Ising model on the fcc lattice, with J₁, J₃, J₄, J₅, J₆ and J₇

The infinite fcc lattice consists of the integer points (x, y, z) with x + y + z even, with metric R² = x² + y² + z². Each site has a spin σ = ±1, and H = Σ J σᵢσⱼ, counting each pair once, with couplings labelled by symmetry class.

class | R² | example | pairs per site
1 | 2 | (0,0,0) to (1,1,0) | 6
3 | 6 | (0,0,0) to (2,1,1) | 12
4 | 8 | (0,0,0) to (2,2,0) | 6
5 | 10 | (0,0,0) to (3,1,0) | 12
6 | 12 | (0,0,0) to (2,2,2) | 4
7 | 14 | (0,0,0) to (3,2,1) | 24

Bound the ground-state energy per site, E₀, for (J₁, J₃, J₄, J₅, J₆, J₇) = (3, 1, 1, 1, 1, −1), (−8, 4, −1, 3, −1, 1), (10, −2, −5, 2, 5, 1) and (6, −1, −2, −4, 5, 7).

With spatial averages C = ⟨σᵢσⱼ⟩, the energy per site is E = 6J₁C₁ + 12J₃C₃ + 6J₄C₄ + 12J₅C₅ + 4J₆C₆ + 24J₇C₇. An inequality that holds in every state of a small cluster can be averaged over all the cluster's symmetry images. That makes it a linear constraint on these moments in any configuration, periodic or not. Below, a, b, c, … are the values on a cluster's sites, in order, and brackets give the classes of their pairs. Each step adds a constraint that the last optimum violates, and minimizes E again. The steps were picked from a wider search, with the final certificate known.

For (3, 1, 1, 1, 1, −1), E = 18C₁ + 12C₃ + 6C₄ + 12C₅ + 4C₆ − 24C₇. Term by term, E ≥ −76 at the moments (C₁, C₃, C₄, C₅, C₆, C₇) = (−1, −1, −1, −1, −1, 1).
On the triangle a (0,0,0), b (3,1,0), c (1,2,3) [ab in class 5; ac, bc in 7], ⟨(a+b−c)²⟩ = 3 + 2C₅ − 4C₇ ≥ 1, as the sum is odd, so L₁ = 1 + C₅ − 2C₇ ≥ 0. It was −2 at the last optimum; now linear programming gives E ≥ −52 at (−1, −1, −1, −1, −1, 0).
On the equilateral triangle a (0,0,0), b (1,1,0), c (1,0,1) [all pairs in class 1], (a+b+c)² ≥ 1 gives L₂ = 1 + 3C₁ ≥ 0. It was −2; now E ≥ −40 at (−1/3, −1, −1, −1, −1, 0).
On (1,2,−1), (0,0,0), (2,1,1) [all pairs in class 3], (a+b+c)² ≥ 1 gives L₃ = 1 + 3C₃ ≥ 0. It was −2; now E ≥ −32 at (−1/3, −1/3, −1, −1, −1, 0).
On (2,0,0), (0,2,0), (0,0,2) [all pairs in class 4], (a+b+c)² ≥ 1 gives L₄ = 1 + 3C₄ ≥ 0. It was −2; now E ≥ −28 at (−1/3, −1/3, −1/3, −1, −1, 0).
On (0,0,0), (1,1,0), (2,2,2) [ab in 1; bc in 3; ac in 6], (a+b+c)² ≥ 1 gives L₅ = 1 + C₁ + C₃ + C₆ ≥ 0. It was −2/3; now E ≥ −76/3 at (−1/3, −1/3, −1/3, −1, −1/3, 0).
On (0,0,0), (3,1,0), (1,−1,2) [ac in 3; ab in 5; bc in 6], (a+b+c)² ≥ 1 gives L₆ = 1 + C₃ + C₅ + C₆ ≥ 0. It was −2/3, but (−1/3, −1/3, −1/3, −1/3, −1/3, 1/3) still reaches −76/3.
On the centred hexagon a (0,1,−1), b (1,2,−1), c (0,0,0), d (1,1,0), e (2,2,0), f (1,0,1), g (2,1,1) [ab, ac, ad, bd, be, cd, cf, de, df, dg, eg, fg in 1; ae, af, bc, bg, cg, ef in 3; ag, bf, ce in 4], ⟨(a+b+c+d+e+f+g)²⟩ = 7 + 24C₁ + 12C₃ + 6C₄ ≥ 1, so L₇ = 1 + 4C₁ + 2C₃ + C₄ ≥ 0. It was −4/3; now E ≥ −62/3 at (0, −1/3, −1/3, 0, −2/3, 1/2).
On (3,1,0), (1,3,0), (0,0,2) [ab in 4; ac, bc in 7], (a+b−c)² ≥ 1 gives L₈ = 1 + C₄ − 2C₇ ≥ 0. It was −1/3; now E ≥ −20 at (−1/3, 1/3, −1/3, −1/3, −1, 1/3).
The certificate is E + 20 = 10L₁ + 2L₅ + 2L₆ + 4L₇ + 2L₈, in which no term is negative. From above, a search of periodic cells suggests σ = −1 only where 2x + z ≡ 0, 1 mod 4 (4-site cell, chalcopyrite-like order). Per cell 16 of 24, 16 of 48, 16 of 24, 32 of 48, 16 of 16 and 32 of 96 pairs are antiparallel, which matches the optimum, so E₀ = −20.
Relative to the ordering energy (a uniformly random configuration’s energy minus this one’s), 20, the gap went 280%, 160%, 100%, 60%, 40%, 27%, 27%, 3.3%, 0, and dropping one constraint reopens it to 93% (L₁), 5.0% (L₅), 3.3% (L₆), 27% (L₇) or 3.3% (L₈). For general couplings the multipliers are 2J₁ − 4J₃ − 4J₄ + 4J₅ − 8J₇ on L₁, 16J₃ − 2J₁ − 8J₄ − 16J₅ − 16J₇ on L₅, 4J₃ + 4J₄ + 8J₅ + 8J₇ − 2J₁ on L₆, 2J₁ − 4J₃ + 2J₄ + 4J₅ + 4J₇ on L₇, 4J₃ + 4J₄ − 2J₁ − 4J₅ − 4J₇ on L₈ and 4J₁ − 20J₃ + 4J₄ + 8J₅ + 4J₆ + 8J₇ on (1 + C₆). Varying J₆ alone, the proof holds for J₆ ≥ 1.

For (−8, 4, −1, 3, −1, 1), E = −48C₁ + 48C₃ − 6C₄ + 36C₅ − 4C₆ + 24C₇. With L₁ to L₈, E ≥ −134 at (1, −1/3, 1, −1, 1, −1).
On (0,0,0), (1,1,0), (−1,0,1) [ab, ac in 1; bc in 3], (b+c−a)² ≥ 1 gives L₉ = 1 − 2C₁ + C₃ ≥ 0. It was −4/3; now E ≥ −102 at (1/3, −1/3, 1, −1, 1, −1).
On (0,0,0), (1,3,0), (3,0,1) [ab, ac in 5; bc in 7], (a+b+c)² ≥ 1 gives L₁₀ = 1 + 2C₅ + C₇ ≥ 0. It was −2; now E ≥ −66 at (1/3, −1/3, 1, 0, 1, −1).
On (1,3,0), (3,0,1), (0,1,3) [all pairs in class 7], (a+b+c)² ≥ 1 gives L₁₁ = 1 + 3C₇ ≥ 0. It was −2; now E ≥ −62 at (1/3, −1/3, 1, −1/3, 1, −1/3).
On (1,−1,0), (0,0,0), (3,1,0) [ab in 1; ac in 4; bc in 5], (b+c−a)² ≥ 1 gives L₁₂ = 1 − C₁ − C₄ + C₅ ≥ 0. It was −2/3; now E ≥ −58 at (1/3, −1/3, 1/3, −1/3, 1, −1/3).
On (1,−1,0), (0,0,0), (3,1,2) [ab in 1; ac in 6; bc in 7], (b+c−a)² ≥ 1 gives L₁₃ = 1 − C₁ − C₆ + C₇ ≥ 0. It was −2/3; now E ≥ −166/3 at (1/3, −1/3, 1/3, −1/3, 1/3, −1/3).
On a (1,0,−1), b (0,1,−1), c (1,−1,0), d (0,0,0), e (−1,1,0), f (2,2,0), g (0,−1,1), k (−1,0,1), l (2,0,2), m (0,2,2) [ab, ac, ad, bd, be, cd, cg, de, dg, dk, ek, gk in 1; ae, af, ag, bc, bf, bk, ck, cl, eg, em, gl, km in 3; ak, bg, ce, df, dl, dm, fl, fm, lm in 4; al, bm, cf, ef, gm, kl in 5; am, bl, cm, el, fg, fk in 7], ⟨(a+b+c−2d+e+f+g+k+l+m)²⟩ = 13 − 12C₁ + 24C₃ + 12C₅ + 12C₇ ≥ 1, so L₁₄ = 1 − C₁ + 2C₃ + C₅ + C₇ ≥ 0. It was −2/3; now E ≥ −674/15 at (7/15, −1/15, −1/15, −3/5, 11/15, 1/5).
On (0,0,0), (3,1,0), (0,−1,1) [ac in 1; ab in 5; bc in 7], (a+b−c)² ≥ 1 gives L₁₅ = 1 − C₁ + C₅ − C₇ ≥ 0. It was −4/15; now E ≥ −44 at (1/2, 0, 0, −1/2, 1/2, 0).
On a (1,2,−1), b (0,2,0), c (0,−1,1), d (3,0,1), e (2,0,2), add these lines, whose means follow the arrows:
  −(ab + de) → −2C₁
  −ce → −C₃
  bc + cd → 2C₅
  −(ad + be) → −2C₆
  ae + bd − ac → C₇
Over 2⁵ states the least sum is −2, so L₁₆ = 2 − 2C₁ − C₃ + 2C₅ − 2C₆ + C₇ ≥ 0. It was −1; now E ≥ −42 at (1/2, 0, 0, −1/2, 0, 0).
The certificate is E + 42 = 8L₉ + 2L₁₀ + 6L₁₂ + 21L₁₄ + L₁₅ + 2L₁₆. Take σ = −1 only where x + y − z ≡ 0, 2 mod 8 (4-site cell). Per cell 6 of 24, 24 of 48, 12 of 24, 36 of 48, 8 of 16 and 48 of 96 pairs are antiparallel, which matches the optimum, so E₀ = −42.
Relative to the ordering energy, 42, the gap went 219%, 143%, 57%, 48%, 38%, 32%, 7.0%, 4.8%, 0, and dropping one constraint reopens it to 14% (L₉), 3.2% (L₁₀), 14% (L₁₂), 32% (L₁₄), 0.63% (L₁₅) or 4.8% (L₁₆). As C₄ = (1/2)L₉ + (1/2)L₁₀ − L₁₂ − (1/4)L₁₄ + (1/4)L₁₅, any configuration within ε of E₀ has −(1/6)ε ≤ C₄ ≤ (1/4)ε.

For (10, −2, −5, 2, 5, 1), E = 60C₁ − 24C₃ − 30C₄ + 24C₅ + 20C₆ + 24C₇. With L₁ to L₁₆, E ≥ −110 at (−1/3, 1, 1, −1/3, −1, −1/3).
On (−2,0,0), (0,2,0), (1,0,1) [bc in 3; ab in 4; ac in 5], (a−b+c)² ≥ 1 gives L₁₇ = 1 − C₃ − C₄ + C₅ ≥ 0. It was −4/3; now E ≥ −78 at (−1/3, 1, 1, 1, −1, −1/3).
On (1,−1,0), (3,1,0), (0,0,2) [ac in 3; ab in 4; bc in 7], (b+c−a)² ≥ 1 gives L₁₈ = 1 − C₃ − C₄ + C₇ ≥ 0. It was −4/3; now E ≥ −74 at (−1/3, 1/3, 1/3, −1/3, −1, −1/3).
On (0,0,0), (1,3,0), (3,1,2) [ab in 5; bc in 6; ac in 7], (a+b+c)² ≥ 1 gives L₁₉ = 1 + C₅ + C₆ + C₇ ≥ 0. It was −2/3; now E ≥ −68 at (−1/3, 1/3, 2/3, 0, −1, 0).
On (0,0,0), (2,2,0), (1,0,1) [ac in 1; bc in 3; ab in 4], (a−b+c)² ≥ 1 gives L₂₀ = 1 + C₁ − C₃ − C₄ ≥ 0. It was −1/3; now E ≥ −194/3 at (−1/3, −1/3, 1, −1/3, −1/3, −1/3).
On a (2,1,−1), b (1,2,−1), c (1,1,0), d (2,2,0), e (0,−1,1), f (−1,0,1), g (0,0,2), add:
  ab + ac + ad + bc + bd + cd + ef + eg + fg → 9C₁
  ce + cf + cg → 3C₃
  ae + bf + dg → 3C₆
  af + ag + be + bg + de + df → 6C₇
Over 2⁷ states the least sum is −3, so L₂₁ = 1 + 3C₁ + C₃ + C₆ + 2C₇ ≥ 0. It was −4/3; now E ≥ −58 at (−1/3, 1/3, 1/3, −1/3, −1, 1/3).
On a (2,1,−1), b (0,0,0), c (2,2,0), d (1,0,1), e (0,1,1) [ac, bd, be, de in 1; ab, ad, cd, ce in 3; ae, bc in 4], ⟨(b+d+e−a−c)²⟩ = 5 + 8C₁ − 8C₃ − 4C₄ ≥ 1, so L₂₂ = 1 + 2C₁ − 2C₃ − C₄ ≥ 0. It was −2/3; now E ≥ −50 at (0, 0, 1, 0, −1, 0).
The certificate is E + 50 = 7L₆ + 3L₁₂ + 12L₁₇ + 2L₁₉ + 11L₂₁ + 15L₂₂. Take σ = −1 only where x + y − z ≡ 0 mod 4 (2-site cell, L1₁ order). Per cell 6 of 12, 12 of 24, 0 of 12, 12 of 24, 8 of 8 and 24 of 48 pairs are antiparallel, which matches the optimum, so E₀ = −50.
Relative to the ordering energy, 50, the gap went 120%, 56%, 48%, 36%, 29%, 16%, 0, and dropping one constraint reopens it to 2.0% (L₆), 4.0% (L₁₇), 29% (L₂₁) or 16% (L₂₂). Dropping just L₁₂ or L₁₉ costs nothing. The simpler choice of σ = +1 everywhere has moments (1, 1, 1, 1, 1, 1), so the certificate's nonzero terms are L₆ = 4, L₁₉ = 4 and L₂₁ = 8, and it lies 7·4 + 2·4 + 11·8 = 124 above the lower bound.

For (6, −1, −2, −4, 5, 7), E = 36C₁ − 12C₃ − 12C₄ − 48C₅ + 20C₆ + 168C₇. With L₁ to L₂₂, E ≥ −648/5 at (1/15, 7/15, 1/5, 1, −1, −1/3).
On a (0,0,0), b (2,2,0), c (1,3,0), d (3,0,1), e (0,1,3), add:
  bc → C₁
  bd → C₃
  −ab → −C₄
  −(ac + ad + ae) → −3C₅
  be + cd + ce + de → 4C₇
Over 2⁵ states the least sum is −2, so L₂₃ = 2 + C₁ + C₃ − C₄ − 3C₅ + 4C₇ ≥ 0. It was −2; now E ≥ −328/3 at (1/3, 1, −1/3, 7/9, −1, −1/3).
On the sites of L₂₁, add:
  ab + ad + bd + ef + eg + fg − (ac + bc + cd) → 3C₁
  −(ce + cf + cg) → −3C₃
  ae + bf + dg → 3C₆
  af + ag + be + bg + de + df → 6C₇
Over 2⁷ states the least sum is −3, so L₂₄ = 1 + C₁ − C₃ + C₆ + 2C₇ ≥ 0. It was −4/3; now E ≥ −248/3 at (1/3, 1, −1/3, 7/9, 1/3, −1/3).
On a (1,0,−1), b (0,1,−1), c (2,1,−1), d (1,2,−1), e (1,−1,0), f (−1,1,0), g (3,1,0), k (0,2,0), l (2,2,0), m (0,−1,1), o (2,−1,1), p (−1,0,1), r (3,0,1), s (1,2,1), t (1,−1,2), u (0,0,2), v (2,0,2), w (1,1,2), add:
  4(bk + cl + mu + ov) + 2(bd + bf + cd + cg + dk + dl + fk + gl + mp + mt + or + ot + pu + rv + tu + tv) − (ab + ac + em + eo + ks + ls + uw + vw) → 40C₁
  −(af + ag + ak + al + am + ao + be + bs + ce + cs + ep + er + eu + ev + fs + gs + kw + lw + mw + ow + pw + rw + su + sv) → −24C₃
  −(au + av + bw + cw + ek + el + ms + os) − 2(at + de + dw + st) → −16C₅
  4(bo + cm + kv + lu) + 2(dp + dr + ft + gt) → 24C₆
  4(bv + cu + ko + lm) + 2(br + bt + cp + ct + dm + do + du + dv + fo + fv + gm + gu + kr + kt + lp + lt) → 48C₇
Over 2¹⁸ states the least sum is −24, so L₂₅ = 3 + 5C₁ − 3C₃ − 2C₅ + 3C₆ + 6C₇ ≥ 0. It was −8/9, but (1, 1, −1/3, 1, −1/3, −1/3) still reaches −248/3.
On a (1,0,−1), b (0,2,0), c (3,3,0), d (3,0,1), e (0,1,1), add:
  −be → −C₁
  ae − ab → 0, in class 3
  −ad → −C₄
  −(bc + cd + de) → −3C₅
  ac + bd + ce → 3C₇
Over 2⁵ states the least sum is −2, so L₂₆ = 2 − C₁ − C₄ − 3C₅ + 3C₇ ≥ 0. It was −8/3; now E ≥ −72 at (1/9, 1/9, 5/9, 1/9, −1/3, −1/3).
The certificate is E + 72 = 28L₁₁ + 8L₂₃ + 2L₂₄ + 6L₂₅ + 4L₂₆. Take σ = −1 only where z ≡ 0, 1 mod 4 (4-site cell). Per cell 8 of 24, 32 of 48, 16 of 24, 16 of 48, 16 of 16 and 64 of 96 pairs are antiparallel, and the moments are (1/3, −1/3, −1/3, 1/3, −1, −1/3), so E₀ = −72.
Relative to the ordering energy, 72, the gap went 80%, 52%, 15%, 15%, 0, and dropping one constraint reopens it to 34% (L₁₁), 8.8% (L₂₃), 0.31% (L₂₄), 9.9% (L₂₅) or 15% (L₂₆). The simpler choice of σ = −1 only where y ≡ 0 mod 2 (2-site cell, L1₀ order) has moments (−1/3, −1/3, 1, −1/3, 1, −1/3), so the certificate's nonzero terms are L₂₄ = 4/3, L₂₅ = 4 and L₂₆ = 4/3, and it lies 2·(4/3) + 6·4 + 4·(4/3) = 32 above the lower bound.

The searches whose results were kept took 4 s.